Ground-state bootstrap of coupled anharmonic modes

On the whole of ℝ², with ħ = 1, H = 0.5p_x² + p_y² + V and
  V = x² + x⁴ + 0.25y⁴ + 0.25x²y² + 0.5xy².
Bound the ground energy E₀ on both sides.

Bounds, including derived ones, are rounded outwards (lower ones down, upper ones up). Widths and growth factors come from the printed numbers, and keep two significant digits.

The ground state is invariant under y → −y. The partial derivatives of V are
  V_x = 4x³ + 0.5xy² + 0.5y² + 2x
  V_y = 0.5x²y + y³ + xy
Stationarity, ⟨[H, O]⟩ = 0, gives
  O = xp_x: ⟨p_x²⟩ = 4⟨x⁴⟩ + 0.5⟨x²y²⟩ + 0.5⟨xy²⟩ + 2⟨x²⟩
  O = yp_y: ⟨p_y²⟩ = 0.25⟨x²y²⟩ + 0.5⟨y⁴⟩ + 0.5⟨xy²⟩
  O = p_x: 4⟨x³⟩ + 0.5⟨xy²⟩ + 0.5⟨y²⟩ + 2⟨x⟩ = 0
So E₀ = ⟨ε⟩, with ε = 3x⁴ + 0.75x²y² + 0.75y⁴ + 1.25xy² + 2x².

Every state has ⟨O†O⟩ ≥ 0, and the ground state also has ⟨O†[H, O]⟩ ≥ 0, as O cannot lower its energy. For O = ∂_x + W, with a polynomial W, these are ⟨P⟩ ≥ 0 and ⟨N⟩ ≥ 0, where
  P = xV_x + W² − W_x, N = ½V_xx − 2WV_x + 0.5W_x² + W_y², and likewise in the other variables, with their own ⟨p²⟩ from above as the first term of P.

From below:
  O = ∂_x + 1.9x − 0.1x² + 0.2y²: P₁ = 4.01x⁴ + 0.46x²y² + 0.04y⁴ − 0.38x³ + 1.26xy² + 5.61x² + 0.2x − 1.9
  O = ∂_y + 0.6y: P₂ = 0.25x²y² + 0.5y⁴ + 0.5xy² + 0.36y² − 0.6
  ε − 0.5P₁ − P₂ = 0.995x⁴ + 0.27x²y² + 0.23y⁴ + 0.19x³ + 0.12xy² − 0.805x² − 0.36y² − 0.1x + 1.55
This equals 1.27 + vᵀGv, where the positive pivots of G's Gaussian elimination show that it is a sum of squares:
  v = (y², x², x, 1), G = [0.23, 0.135, 0.06, −0.18; 0.135, 0.995, 0.095, −0.43; 0.06, 0.095, 0.055, −0.05; −0.18, −0.43, −0.05, 0.28], pivots ≈ 0.23, 0.92, 0.035, 0.015
Hence E₀ ≥ 1.27.

From above:
  O = ∂_x + 2.7x: N₃ = −21.6x⁴ − 2.7x²y² − 2.7xy² − 4.8x² + 0.25y² + 4.645
  O = ∂_y + 1.3y: N₄ = −1.3x²y² − 2.6y⁴ − 2.6xy² + 0.25x² + 1.5y² + 0.5x + 1.69
  −ε − 0.2N₃ − 0.4N₄ = 1.32x⁴ + 0.31x²y² + 0.29y⁴ + 0.33xy² − 1.14x² − 0.65y² − 0.2x − 1.605
This equals −2.21 + vᵀGv:
  v = (y², x², x, 1), G = [0.29, 0.155, 0.165, −0.325; 0.155, 1.32, 0, −0.67; 0.165, 0, 0.2, −0.1; −0.325, −0.67, −0.1, 0.605], pivots ≈ 0.29, 1.2, 0.10, 0.017
Hence E₀ ≤ 2.21.

Give weight 1 to x and y and weight 2 to each momentum. Both conditions, for all O up to a total weight, and stationarity, for products of two such O, form a semidefinite program in the moments. Its least and greatest ⟨H⟩ bound E₀, and its duals are checked exactly. The width between the bounds is relative to the zero-point energy, E₀ − min V ≈ 1.61.

constraints | free moments | lower | upper | width | seconds
⟨V⟩ with position moments only | 8 | −0.0001 | none | — | 0.01
weight 2, without ⟨O†[H, O]⟩ ≥ 0 | 7 | 1.31 | none | — | 0.02
weight 2 (8 operators) | 10 | 1.31 | 2.11 | 0.50 | 0.02
weight 3 (16 operators) | 20 | 1.6112 | 1.646 | 0.022 | 0.05
weight 4 (30 operators) | 30 | 1.614081 | 1.61455 | 2.9×10⁻⁴ | 0.1
weight 5 (50 operators) | 48 | 1.61409558 | 1.61409619 | 3.8×10⁻⁷ | 0.4
weight 6 (80 operators) | 65 | 1.61409560 | 1.61409561 | 6.2×10⁻⁹ | 2

Trial states give E₀ ≤ 1.6188 (Hartree product) and E₀ ≤ 1.61409561 (44 oscillator states a variable). The bootstrap's upper bound passes the first at weight 4.

With constraints left out at weight 4, each bound's distance from the opposite end of the best interval, [1.61409560, 1.61409561], grows by the factor in brackets:

restriction | lower | upper
momenta appear in no product | 1.6057 (×570) | 2.06 (×980)
no O above weight 2 mixes variables | 1.6126 (×100) | 1.6216 (×17)
⟨O†O⟩ only to weight 3 | 1.6121 (×140) | 1.6232 (×20)
no O of weight 4 acts on x | 1.61330 (×54) | 1.627 (×28)
no O of weight 4 acts on y | 1.6122 (×130) | 1.637 (×50)

The same constraints bound other means. The further columns are uncertified.

mean of | certified at weight 4 | a loose optimum at weight 2, without ⟨O†[H, O]⟩ ≥ 0 | Hartree product state
x | [−0.05773, −0.05752] | −0.069 | −0.059
x² | [0.23168, 0.23186] | 0.27 | 0.23
y² | [0.5700, 0.5715] | 0.77 | 0.57
x²y² | [0.13206, 0.13263] | 0.21 | 0.13
x⁴ | [0.15054, 0.15071] | 0.079 | 0.15
p_x² | [1.10653, 1.10682] | 0.94 | 1.11

The covariance of x² and y² is in [−0.0005, 0.0006], which leaves its sign open. O = y − 0.11xy − 0.02x²y − 0.04y³ has zero mean, ⟨O[H, O]⟩ ≤ 0.8847 and ⟨O²⟩ ≥ 0.5095, so E₁ − E₀ ≤ 1.737 (diagonalization gives 1.730). The variance of x is at least 0.228, so the dipole sum rule makes its polarizability at least 4 × 0.228² ≥ 0.207.